Bounds on the spread of a π₁ hole in tropothione

Tropothione, C₇H₆S, is the planar ring C(S)–CH–CH–CH–CH–CH–CH, numbered 1 to 7 in that order, with S8 on C1. The ring atoms lie on a circle in the yz plane, with z pointing from its centre to C1 and numbers increasing from +z towards +y, and outside bonds are radial. Its bonds, and their symmetric copies, are C1–C2 = 1.45, C2–C3 = 1.37, C3–C4 = 1.43, C4–C5 = 1.37, C1–S8 = 1.68 and C–H = 1.09 Å. Ĥ is the Coulomb Hamiltonian of 8 π electrons (56 more are frozen) in 8 orbitals: π₁² π₂² π₃² π₄² of Hartree–Fock (RHF) in cc-pVDZ, and the 4 virtual π combinations closest to the STO-3G space. Its rounded integrals define a finite-basis problem, not the continuum one. Energies are in eV, with totals counted from E(RHF) = −666.065 Eh. The Fock levels are π₁ −14.23, π₂ −11.52 (26% on C1), π₃ −11.05 (27% each on C3 and C6), π₄ −7.71 (49% on S8), π₅ 3.10 (32% on C1), π₆ 3.36 (24% each on C2 and C7), π₇ 10.46 (28% on C1) and π₈ 10.60 (26% each on C4 and C5). Percentages are uncertified weights of orbitals on atoms and, below, of vectors in excitations i → a of the RHF determinant (only the largest are listed).

ψ is the lowest of 900 ¹A₁ states (in C₂v). An electron is suddenly removed from π₁. Bound the probability F(t) that the ion is left less than t above ψ, from k Lanczos steps on the normalized hole state. Their diagonal and off-diagonal elements a_k and b_k are fixed by its first 2k energy moments (ψ comes from an untimed, verified diagonalization). Bounds are rounded outwards. Widths are taken from the printed bounds; other table entries, intermediate steps and diagnostics use unrounded values.

The π₁ spin orbital has occupation 0.9785, and its hole spreads over 1182 ²B₁ states with mean a₁ = 14.407, against Koopmans' 14.23. The variance, b₁² = 2.954², is 26% π₂ π₃ → π₆, 13% π₂ π₄ → π₅ and 9.3% π₁ π₄ → π₅. By Cantelli, F(10) ≤ 2.954²/(2.954² + 4.407²) ≈ 0.311 and F(22) ≥ 7.593²/(2.954² + 7.593²) ≈ 0.868.

With a₂ = 20.766 and b₂ = 5.790, the orthonormal polynomials at t = 16 are p₁ = 1.593/2.954 = 0.5393 and p₂ = (−4.766×0.5393 − 2.954)/5.790 = −0.9541. So a line at 16 can hold at most 1/(1 + 0.5393² + 0.9541²) ≈ 0.455. It does so when the Lanczos matrix is extended to 3×3 with the diagonal element 16 − 5.790×0.5393/(−0.9541) ≈ 19.3, which gives the rounded weights 0.5102 at 12.2, 0.4543 at 16 and 0.0355 at 26.3. By the Chebyshev–Markov–Stieltjes inequalities, its weight below t, without and with that line, encloses the true one: F(16) is in [0.510, 0.965]. No gap is needed.

The chain goes on with (a, b) = (28.4, 7.8), (32.2, 11.2), …, and 32 steps take 29 ms. The table bounds F(t), and its last row the most that any cell of a fine partition of the energy axis can hold:
t | k = 1 | k = 2 | k = 4 | k = 8 | k = 16 | k = 32
10 | [0, 0.311] | [0, 0.120] | [0, 0.014] | [0, 0.003] | [0, 0.001] | [0, 0.001]
12 | [0, 0.602] | [0, 0.458] | [0, 0.232] | [0, 0.133] | [0, 0.018] | [0, 0.001]
13 | [0, 0.816] | [0, 0.805] | [0.017, 0.775] | [0.110, 0.738] | [0.415, 0.672] | [0.571, 0.611]
14 | [0, 0.982] | [0.054, 0.932] | [0.432, 0.814] | [0.542, 0.771] | [0.601, 0.742] | [0.617, 0.734]
15 | [0.038, 1] | [0.304, 0.953] | [0.593, 0.845] | [0.635, 0.806] | [0.681, 0.765] | [0.726, 0.741]
16 | [0.225, 1] | [0.510, 0.965] | [0.655, 0.888] | [0.674, 0.858] | [0.715, 0.798] | [0.733, 0.758]
18 | [0.596, 1] | [0.712, 0.985] | [0.725, 0.978] | [0.748, 0.965] | [0.781, 0.948] | [0.823, 0.932]
22 | [0.868, 1] | [0.868, 1] | [0.926, 0.996] | [0.937, 0.994] | [0.953, 0.987] | [0.965, 0.980]
any one line | ≤ 1 | ≤ 0.91 | ≤ 0.77 | ≤ 0.71 | ≤ 0.64 | ≤ 0.60

Diagonalization (uncertified) finds the main lines 0.58 at 12.61 (51% π₁ hole), 0.038 at 13.08 (29% π₄² → π₅), 0.12 at 13.98 (36% π₃ π₄ → π₆) and 0.067 at 17.20 (22% π₂ π₄ → π₅). The widest interval left, at t = 14, is 0.02 eV from the line at 13.98. By k = 32, at least 40% of the π₁ hole is provably outside its strongest line.

For each hole, the same bounds on F at a window's two ends bound the weight in it:
hole | occupation | a₁ | b₁ | k | heaviest Ritz line | window | weight in it
π₁ | 0.979 | 14.41 | 2.95 | 32 | 0.581 at 12.61 | 11 to 15 | [0.726, 0.741]
π₂ | 0.968 | 12.03 | 3.02 | 32 | 0.691 at 10.55 | 9 to 13 | [0.717, 0.825]
π₃ | 0.963 | 11.49 | 2.92 | 32 | 0.873 at 10.56 | 9 to 13 | [0.891, 0.892]
π₄ | 0.950 | 8.51 | 2.99 | 32 | 0.886 at 7.58 | 6 to 10 | [0.885, 0.886]